The ground-state spin of spins 1 and 2 on a pair of butterflies sharing a wing tip

Sites 1, 2, 4, 5, 6 have spin s = 1; sites 3, 7 have spin s = 2. H = Σ J Sᵢ·Sⱼ over 10 bonds:
J = 2 on 1–2, 5–6
J = 1 on 1–3, 1–4, 2–3, 2–4, 4–5, 4–6, 5–7, 6–7
Without diagonalizing, which total spin from 0 to 9 has the least energy E(S)? M is the total Sᶻ.

Bounds are rounded outwards (lower ones down, upper ones up). Differences and the percentage come from the printed bounds.

Lieb–Mattis fails on the loop 1–2–3–1, with its 3 antiferromagnetic bonds. A best collinear state turns 3, 4, 7 down and frustrates 1–2, 5–6, for an energy −16 + 2×4 = −8 and |M| = 1.

S(A) sums the spins on the sites A, and a ⊗ b → c gives the sizes of two spins and of their sum. In a coupled state Sᵢ acts as gᵢS(A) (projection theorem), with g = 1 at first. Joining A to B adds the energy K times the product S(A)·S(B), where K = Σ J gᵢgⱼ over the bonds between them:
  Align S(4,7) to 3: g = 1/3 for s = 1 and 2/3 for s = 2.
  S₁ with S₂, 1 ⊗ 1 → 1: product (2 − 2 − 2)/2 = −1, K = 2, energy −2; g scales by 1/2 and 1/2.
  S₅ with S₆, 1 ⊗ 1 → 1: product (2 − 2 − 2)/2 = −1, K = 2, energy −2; g scales by 1/2 and 1/2.
  S(4,7) with S(5,6), 3 ⊗ 1 → 2: product (6 − 12 − 2)/2 = −4, K = 2×1×(1/3)×(1/2) + 2×1×(1/2)×(2/3) = 1, energy −4; g scales by (12 − 4)/6 = 4/3 and −1/3.
  S₃ with S(4,5,6,7), 2 ⊗ 2 → 4: product (20 − 6 − 6)/2 = 4, K = 0, energy 0; g scales by 1/2 and 1/2.
  S(1,2) with S(3…7), 1 ⊗ 4 → 3: product (12 − 2 − 20)/2 = −5, K = 2×1×(1/2)×(1/2) + 2×1×(2/9)×(1/2) = 13/18, energy −65/18.
So min E ≤ −2×2 − 4 − 65/18 = −209/18, with S = 3. A matrix-product state certifies E(3) ≤ −11.889. Any sector with a lower bound above that is out.

Split H − 3M into solvable pieces, whose minima add up to a lower bound. M′ is a piece's own M:
  0.5 S(1,2,3)² − 2M′ is least at spin 1: 0.5×2 − 2×1 = −1; likewise S(5,6,7)²
  0.5 S(1,2,4)² − M′ is least at spin 0: 0.5×0 − 1×0 = 0; likewise S(4,5,6)²
Bonds in several pieces get their full J: 2×1 = 2 on 1–2 (and bonds equivalent by symmetry). The pieces' fields total 2 + 1 = 3 on 1, 2, 5, 6; 2 on 3, 7; 2×1 = 2 on 4. The field missing on single spins costs at most 2×1×2 + 1×1 = 5. Subtract the squares' s(s+1) terms, 16. The sum is −2×1 − 5 − 16 = −23, so at M = S, E(S) ≥ −23 + 3S. That reaches −11.889 at S ≈ 3.70, and excludes S ≥ 4.

A moment bound minimizes ⟨H⟩ requiring only ⟨O†O⟩ ≥ 0 for spin polynomials O of a given degree (at degree 3, scalars and vectors on connected sites), and that S² acts as S(S+1) in the moments used. Optimality adds two facts about a sector's lowest state: ⟨[H, Sᵢ·Sⱼ×Sₖ]⟩ = 0, and ⟨[O, [H, O]]⟩ ≥ 0 for O = Σ c Sᵢ·Sⱼ. Certified bounds on E(S) (costs are for S = 3), with a dash where one wasn't run:
S | multiplets | degree 1 (7 moments, <0.1 s) ≥ | degree 2 (61, <0.1 s) ≥ | + optimality (61, 0.1 s) ≥ | + degree 3 (163, 0.1 s) ≥ | trial ≤
0 | 50 | −13.001 | −11.100 | – | – | –
1 | 135 | −14.929 | −11.806 | – | – | −11.570
2 | 180 | −15.465 | −12.314 | −12.302 | −11.795 | −11.762
3 | 180 | −14.950 | −11.922 | −11.915 | −11.892 | −11.889
4 | 145 | −13.419 | −10.487 | −10.483 | −10.005 | −9.999
The spins not listed are already excluded.

Degree 1 removes none; degree 2 removes S = 0 and 1; optimality removes none; degree 3 removes S = 2. E(3) is enclosed to 0.003 (0.025% of 11.889). So the ground state has S = 3, and not the collinear 1. The lowest level of another spin lies between −11.806 + 11.889 = 0.083 and −11.762 + 11.892 = 0.13 higher. In H − hM, no higher spin crosses before h = −10.005 + 11.889 = 1.884.

Uncertified mean ⟨Sᶻᵢ⟩ at M = S = 3 in the last relaxation (trial state in brackets): −0.34 (−0.34) on {1,2,5,6}, 1.76 (1.76) on {3,7}, 0.83 (0.83) on {4}. Over all sites they add up to M, apart from rounding.